8 particles with the screened vortex repulsion K₀(2r) in a periodic 2D cell

8 identical classical particles lie in a periodic cell of area 8, which is a 1 : 3 rectangle. They and their images interact by v(r) = K₀(2r). Enclose e₀, the least value of the energy per particle e.

Bounds, including those on the frustration, are rounded outwards (lower ones down, upper ones up). Gaps come from the printed bounds.

The edges are 1.633, 4.899, and the wave exp(2πik·x) with indices (n₁ n₂) has k² = q/24, where q = 9n₁² + n₂². Take Ewald's split v = s + w with s = ∫ exp(−τr²) exp(−1/τ) dτ/(2τ) over τ > π, and let a hat denote the Fourier transform. Then e = b + ½ Σ s(r) + ½ Σ m ŵ(k). The first sum is over a particle's partners and images, averaged over particles, and the second over k ≠ 0, with m = |Σ exp(2πik·x)|²/64. The constant is b = [ŵ(0) − w(0)]/2 = 0.355734874. Both sums are nonnegative, so e₀ ≥ 0.3557.

A Bravais lattice fits if its reciprocal basis has integer indices with determinant ±8. The best found are:
basis | q | first three r (partners) | ½ Σ s | ½ Σ m ŵ | e, at most
(1 4) (1 −4) | 25, 25 | 1.021 (4), 1.225 (2), 1.633 (2) | 0.007743624 | 0.008339014 | 0.37181752
(1 3) (1 −5) | 18, 34 | 0.866 (2), 1.19 (2), 1.291 (2) | 0.01293 | 0.01414 | 0.3829
(0 4) (2 2) | 16, 40 | 0.816 (2), 1.291 (4), 1.633 (2) | 0.01748 | 0.01928 | 0.3925
(0 4) (2 1) | 16, 37 | 0.816 (2), 1.242 (2), 1.369 (2) | 0.0175 | 0.0193 | 0.3926
None of 304 numerical descents beats the first.

Following Delsarte and Yudin, move a function g(x) = Σ g_k cos(2πk·x)/8 from the first sum to the second. Both stay nonnegative if g lies below s summed over images and g_k ≥ −ŵ(k), and the bound rises by [g₀ − g(0)]/2. Linear programs find g, and Taylor bounds on boxes prove the inequality. Gaps are relative to the 0.0161 between b and the upper bound. Unused waves have g_k = 0, so their ½ Σ m ŵ is dropped, which is listed for the best trial on the same scale. The relaxed (dual) optimum can give an unused wave an impossible m ≤ −0.002, and the first with k² < 5.5 is named.
q up to | waves | lower bound | gap | dropped | violated | seconds
4 | 4 | 0.3577 | 88% | 52% | m(0 3) = −0.67 | 0.2
16 | 18 | 0.36346 | 52% | 52% | – | 0.1
25 | 28 | 0.371030 | 4.9% | 4.1% | m(2 2) = −0.0086 | 0.1
52 | 58 | 0.37180758 | 0.062% | under 0.1% | – | 0.2 (second of two passes)
73 | 76 | 0.37181720 | 0.0020% | under 0.1% | – | 0.07 (second of two passes)
So 0.37181720 ≤ e₀ ≤ 0.37181752. The smallest gaps also reflect the solver's tolerance, which tightens from row to row.

Some waves of the best certificate, with m averaged over those related by symmetry (uncertified; 0 means zero within the solvers' tolerance):
indices | number | q | k | ŵ | ŵ + g_k | m, relaxed | m, trial
(0 1) | 2 | 1 | 0.204 | 0.710 | 0.689 | 0 | 0
(0 2) | 2 | 4 | 0.408 | 0.256 | 0.235 | 0 | 0
(0 3) | 2 | 9 | 0.612 | 0.0748 | 0.0558 | 0 | 0
(1 0) | 2 | 9 | 0.612 | 0.0748 | 0.0466 | 0 | 0
(1 1) | 4 | 10 | 0.645 | 0.0604 | 0.0341 | 0 | 0
(1 2) | 4 | 13 | 0.736 | 0.0328 | 0.0117 | 0 | 0
(0 4) | 2 | 16 | 0.816 | 0.0186 | 0.00697 | 0 | 0
(1 3) | 4 | 18 | 0.866 | 0.0129 | 1.1×10⁻⁵ | 0 | 0
(0 5) | 2 | 25 | 1.021 | 0.00384 | 0.00014 | 0 | 0
(1 4) | 4 | 25 | 1.021 | 0.00384 | 0 | 1 | 1
(1 5) | 4 | 34 | 1.190 | 0.000890 | 6.8×10⁻⁶ | 0 | 0
(0 6) | 2 | 36 | 1.225 | 0.000649 | 7.9×10⁻⁵ | 0 | 0
(2 0) | 2 | 36 | 1.225 | 0.000649 | 0 | 1 | 1
(2 1) | 4 | 37 | 1.242 | 0.000555 | 1.4×10⁻⁵ | 0 | 0
(2 2) | 4 | 40 | 1.291 | 0.000348 | 0.0012 | 0 | 0

The infinite triangular crystal has e = 0.36993833. This cell provably frustrates it, by between 0.00187 and 0.00188 per particle.